Temple's inequality for a linear-plus-quadratic potential in three dimensions

(a) A particle in three dimensions has H = −∇² + V with V = r²/10 + r/2 (ħ²/2m = 1). E₀ is its lowest energy with angular momentum ℓ = 1. Enclose E₀ from the mean and variance of H in simple states, with a proved bound on the next level.
(b) As in (a), with V = r²/10 + 2r.

Bounds are rounded outwards (lower ones down, upper ones up), ρ is rounded down, and energy variances are rounded up. Gaps and percentages come from the rounded numbers as printed.

(a) Writing ψ = rYf(r), with Y a spherical harmonic, makes f a radial function in 5 dimensions, with ∇²f = f″ + 4f′/r and weight r⁴.

Let E₁ be the next level in this sector. The isotonic potential V₀ = 9r²/100 − 36/(25r²) has levels eₙ = (3/10)(4n + 19/5). Since
  r²(V − V₀ − 4/3) = r⁴/100 + r³/2 − 4r²/3 + 36/25 = r(r − 5/3)²(r/100 + 8/15) + (5/12)(r − 16/9)² + 748/6075 ≥ 0
min–max gives E₁ ≥ 117/50 + 4/3 = 551/150.

If E₁ ≥ ρ, then (H − E₀)(H − ρ) ≥ 0, so a state of mean energy η < ρ and variance σ² gives Temple's bounds η − σ²/(ρ − η) ≤ E₀ ≤ η. Take ρ = 11/3.

For f = φ = e^(−r), (H + 1)f = (r²/10 + r/2 + 4/r)φ. Averaging over the normalized φ², ⟨rⁿ⁺¹⟩/⟨rⁿ⟩ = (n + 5)/2, so ⟨1/r²⟩ = 1/3, ⟨1/r⟩ = 1/2, ⟨r⟩ = 5/2, ⟨r²⟩ = 15/2, ⟨r³⟩ = 105/4 and ⟨r⁴⟩ = 105. Then
  (f, (H + 1)f) = ⟨r²/10 + r/2 + 4/r⟩ = 3/4 + 5/4 + 2 = 4
  ‖(H + 1)f‖² = ⟨r⁴/100 + r³/10 + r²/4 + 4r/5 + 4 + 16/r²⟩ = 21/20 + 21/8 + 15/8 + 2 + 4 + 16/3 = 1013/60
so η = −1 + 4 = 3 and σ² = 1013/60 − 4² = 53/60. Thus E₀ ≥ 3 − (53/60)/(11/3 − 3) = 67/40 = 1.675.

For f = (1 + 4r)φ with φ = e^(−3r/2), (H − 3)f = (2r³/5 + 21r²/10 − 41r/2 + 123/4 − 10/r)φ. Averaging over the normalized φ², ⟨rⁿ⁺¹⟩/⟨rⁿ⟩ = (n + 5)/3, so ⟨1/r²⟩ = 3/4, ⟨1/r⟩ = 3/4, ⟨r⟩ = 5/3, ⟨r²⟩ = 10/3, ⟨r³⟩ = 70/9, ⟨r⁴⟩ = 560/27, ⟨r⁵⟩ = 560/9 and ⟨r⁶⟩ = 5600/27. Then
  ‖f‖² = ⟨16r² + 8r + 1⟩ = 160/3 + 40/3 + 1 = 203/3
  (f, (H − 3)f) = ⟨8r⁴/5 + 44r³/5 − 799r²/10 + 205r/2 − 37/4 − 10/r⟩ = 896/27 + 616/9 − 799/3 + 1025/6 − 37/4 − 15/2 = −1147/108
  ‖(H − 3)f‖² = ⟨4r⁶/25 + 42r⁵/25 − 1199r⁴/100 − 123r³/2 + 2707r²/5 − 5211r/4 + 21689/16 − 615/r + 100/r²⟩ = 896/27 + 1568/15 − 33572/135 − 1435/3 + 5414/3 − 8685/4 + 21689/16 − 1845/4 + 75 = 5803/432
so η = 3 + (−1147/108)/(203/3) = 20777/7308 and σ² = (5803/432)/(203/3) − (1147/7308)² < 0.174. Thus E₀ ≥ 20777/7308 − 0.174/(11/3 − 20777/7308) > 2.631.

So 2.631 ≤ E₀ ≤ 2.844, a gap of 7.6% of the height above the bottom of the well. Numerically (uncertified) E₀ ≈ 2.8004. On the same scale the lower bounds 1.675 and 2.631 miss it by 40% and 6.0%, and the upper bounds 3.000 and 2.844 by 7.1% and 1.6%. With the numerical E₁ ≈ 4.471 for ρ, the last state would give about 2.7362 (uncertified).

(b) The Coulomb potential V₀ = −8/r has levels eₙ = −16/(n + 2)². Since
  r(V − V₀ − 25/3) = r³/10 + 2r² − 25r/3 + 8 = (r − 5/3)²(r/10 + 1/3) + 2(r − 15/8)² + 37/864 ≥ 0
min–max gives E₁ ≥ −16/9 + 25/3 = 59/9.

Take ρ = 59/9.

For f = φ = e^(−3r/2), (H + 9/4)f = (r²/10 + 2r + 6/r)φ. Averaging over the normalized φ², ⟨rⁿ⁺¹⟩/⟨rⁿ⟩ = (n + 5)/3, so ⟨1/r²⟩ = 3/4, ⟨1/r⟩ = 3/4, ⟨r⟩ = 5/3, ⟨r²⟩ = 10/3, ⟨r³⟩ = 70/9 and ⟨r⁴⟩ = 560/27. Then
  (f, (H + 9/4)f) = ⟨r²/10 + 2r + 6/r⟩ = 1/3 + 10/3 + 9/2 = 49/6
  ‖(H + 9/4)f‖² = ⟨r⁴/100 + 2r³/5 + 4r² + 6r/5 + 24 + 36/r²⟩ = 28/135 + 28/9 + 40/3 + 2 + 24 + 27 = 9403/135
so η = −9/4 + 49/6 = 71/12 and σ² = 9403/135 − (49/6)² = 1597/540. Thus E₀ ≥ 71/12 − (1597/540)/(59/9 − 71/12) = 1777/1380 > 1.28.

For f = (1 + 4r)φ with φ = e^(−2r), (H − 6)f = (2r³/5 + 81r²/10 − 38r + 38 − 8/r)φ. Averaging over the normalized φ², ⟨rⁿ⁺¹⟩/⟨rⁿ⟩ = (n + 5)/4, so ⟨1/r²⟩ = 4/3, ⟨1/r⟩ = 1, ⟨r⟩ = 5/4, ⟨r²⟩ = 15/8, ⟨r³⟩ = 105/32, ⟨r⁴⟩ = 105/16, ⟨r⁵⟩ = 945/64 and ⟨r⁶⟩ = 4725/128. Then
  ‖f‖² = ⟨16r² + 8r + 1⟩ = 30 + 10 + 1 = 41
  (f, (H − 6)f) = ⟨8r⁴/5 + 164r³/5 − 1439r²/10 + 114r + 6 − 8/r⟩ = 21/2 + 861/8 − 4317/16 + 285/2 + 6 − 8 = −179/16
  ‖(H − 6)f‖² = ⟨4r⁶/25 + 162r⁵/25 + 3521r⁴/100 − 2926r³/5 + 10266r²/5 − 15088r/5 + 2052 − 608/r + 64/r²⟩ = 189/32 + 15309/160 + 73941/320 − 30723/16 + 15399/4 − 3772 + 2052 − 608 + 256/3 = 18767/960
so η = 6 + (−179/16)/41 = 3757/656 and σ² = (18767/960)/41 − (179/656)² < 0.403. Thus E₀ ≥ 3757/656 − 0.403/(59/9 − 3757/656) > 5.24.

So 5.24 ≤ E₀ ≤ 5.73, a gap of 8.6% of the height above the bottom of the well. Numerically (uncertified) E₀ ≈ 5.669. On the same scale the lower bounds 1.28 and 5.24 miss it by 77% and 7.6%, and the upper bounds 5.92 and 5.73 by 4.4% and 1.1%. With the numerical E₁ ≈ 8.471 for ρ, the last state would give about 5.580 (uncertified).